A sum of squares for three coupled anharmonic coordinates

(a) A particle in three dimensions has H = −∇² + V with V = 9x⁴ + 9x²y² + 4x²z² + y⁴/2 + 4z² (ħ²/2m = 1). E₀ is its lowest energy. Enclose E₀ between a sum of squares and a Gaussian.
(b) As in (a), with V = 9x⁴ + 9x²y² + 4x²z² + y⁴ + 4z².
(c) As in (a), with V = 9x⁴ + 9x²y² + 4x²z² + 2y⁴ + 4z².

Bounds are rounded outwards (lower ones down, upper ones up). Gaps and percentages come from the rounded numbers as printed.

(a) For any real vector field W, H = ΣAᵢ†Aᵢ + U with Aᵢ = ∂ᵢ + Wᵢ and U = V + div W − |W|². So E₀ ≥ min U.

W = (x, y, z) has div W = 3 and |W|² = x² + y² + z², so
  U = 9x⁴ + 9x²y² + 4x²z² + y⁴/2 − x² − y² + 3z² + 3
    = 9(x² + y²/18 − 1/18)² + (17/36)(y² − 1)² + 8x²y² + 4x²z² + 3z² + 5/2
and E₀ ≥ 5/2 = 2.5.

W = (13x/5, 6y/5, 2z) has div W = 29/5 and |W|² = 169x²/25 + 36y²/25 + 4z², so
  U = 9x⁴ + 9x²y² + 4x²z² + y⁴/2 − 169x²/25 − 36y²/25 + 29/5
    = 9(x² + y²/6 − 169/450)² + (1/4)(y² − 47/75)² + 6x²y² + 4x²z² + 9973/2250
and E₀ ≥ 9973/2250 > 4.432.

Upper bound. Let ψ² be Gaussian with variances (α, β, δ) and mean 0, so that its kinetic energy is 1/(4α) + 1/(4β) + 1/(4δ). Here ⟨V⟩ = 27α² + 9αβ + 4αδ + 3β²/2 + 4δ. With α = 5/32, β = 3/8 and δ = 1/4, E₀ ≤ (8/5 + 2/3 + 1) + (675/1024 + 135/256 + 5/32 + 27/128 + 1) = 89401/15360 < 5.821.

So 4.432 ≤ E₀ ≤ 5.821, a gap of 24% of the zero-point energy. Numerically (uncertified) E₀ ≈ 5.7252. On the same scale the lower bounds 2.500 and 4.432 miss it by 56% and 23%, and the upper by 1.7%.

(b) W = (3x/2, 3y/2, 3z/2) has div W = 9/2 and |W|² = 9x²/4 + 9y²/4 + 9z²/4, so
  U = 9x⁴ + 9x²y² + 4x²z² + y⁴ − 9x²/4 − 9y²/4 + 7z²/4 + 9/2
    = 9(x² + y²/9 − 1/8)² + (8/9)(y² − 9/8)² + 7x²y² + 4x²z² + 7z²/4 + 207/64
and E₀ ≥ 207/64 > 3.23.

W = (7x/3, 4y/3, 2z) has div W = 17/3 and |W|² = 49x²/9 + 16y²/9 + 4z², so
  U = 9x⁴ + 9x²y² + 4x²z² + y⁴ − 49x²/9 − 16y²/9 + 17/3
    = 9(x² + 5y²/18 − 49/162)² + (11/36)(y² − 43/99)² + 4x²y² + 4x²z² + 4264/891
and E₀ ≥ 4264/891 > 4.78.

Upper bound. Here ⟨V⟩ = 27α² + 9αβ + 4αδ + 3β² + 4δ. With α = 3/20, β = 3/10 and δ = 1/5, E₀ ≤ (5/3 + 5/6 + 5/4) + (243/400 + 81/200 + 3/25 + 27/100 + 4/5) = 2381/400 < 5.96.

So 4.78 ≤ E₀ ≤ 5.96, a gap of 20% of the zero-point energy. Numerically (uncertified) E₀ ≈ 5.867. On the same scale the lower bounds 3.23 and 4.78 miss it by 45% and 19%, and the upper by 1.6%.

(c) W = (2x, 2y, 2z) has div W = 6 and |W|² = 4x² + 4y² + 4z², so
  U = 9x⁴ + 9x²y² + 4x²z² + 2y⁴ − 4x² − 4y² + 6
    = 9(x² + 2y²/9 − 2/9)² + (14/9)(y² − 1)² + 5x²y² + 4x²z² + 4
and E₀ ≥ 4.

W = (7x/3, 5y/3, 2z) has div W = 6 and |W|² = 49x²/9 + 25y²/9 + 4z², so
  U = 9x⁴ + 9x²y² + 4x²z² + 2y⁴ − 49x²/9 − 25y²/9 + 6
    = 9(x² + 4y²/9 − 49/162)² + (2/9)(y² − 29/36)² + x²y² + 4x²z² + 1087/216
and E₀ ≥ 1087/216 > 5.03.

Upper bound. Here ⟨V⟩ = 27α² + 9αβ + 4αδ + 6β² + 4δ. With α = 1/6, β = 1/4 and δ = 1/4, E₀ ≤ (3/2 + 1 + 1) + (3/4 + 3/8 + 1/6 + 3/8 + 1) = 37/6 < 6.17.

So 5.03 ≤ E₀ ≤ 6.17, a gap of 19% of the zero-point energy. Numerically (uncertified) E₀ ≈ 6.071. On the same scale the lower bounds 4.00 and 5.03 miss it by 34% and 17%, and the upper by 1.6%.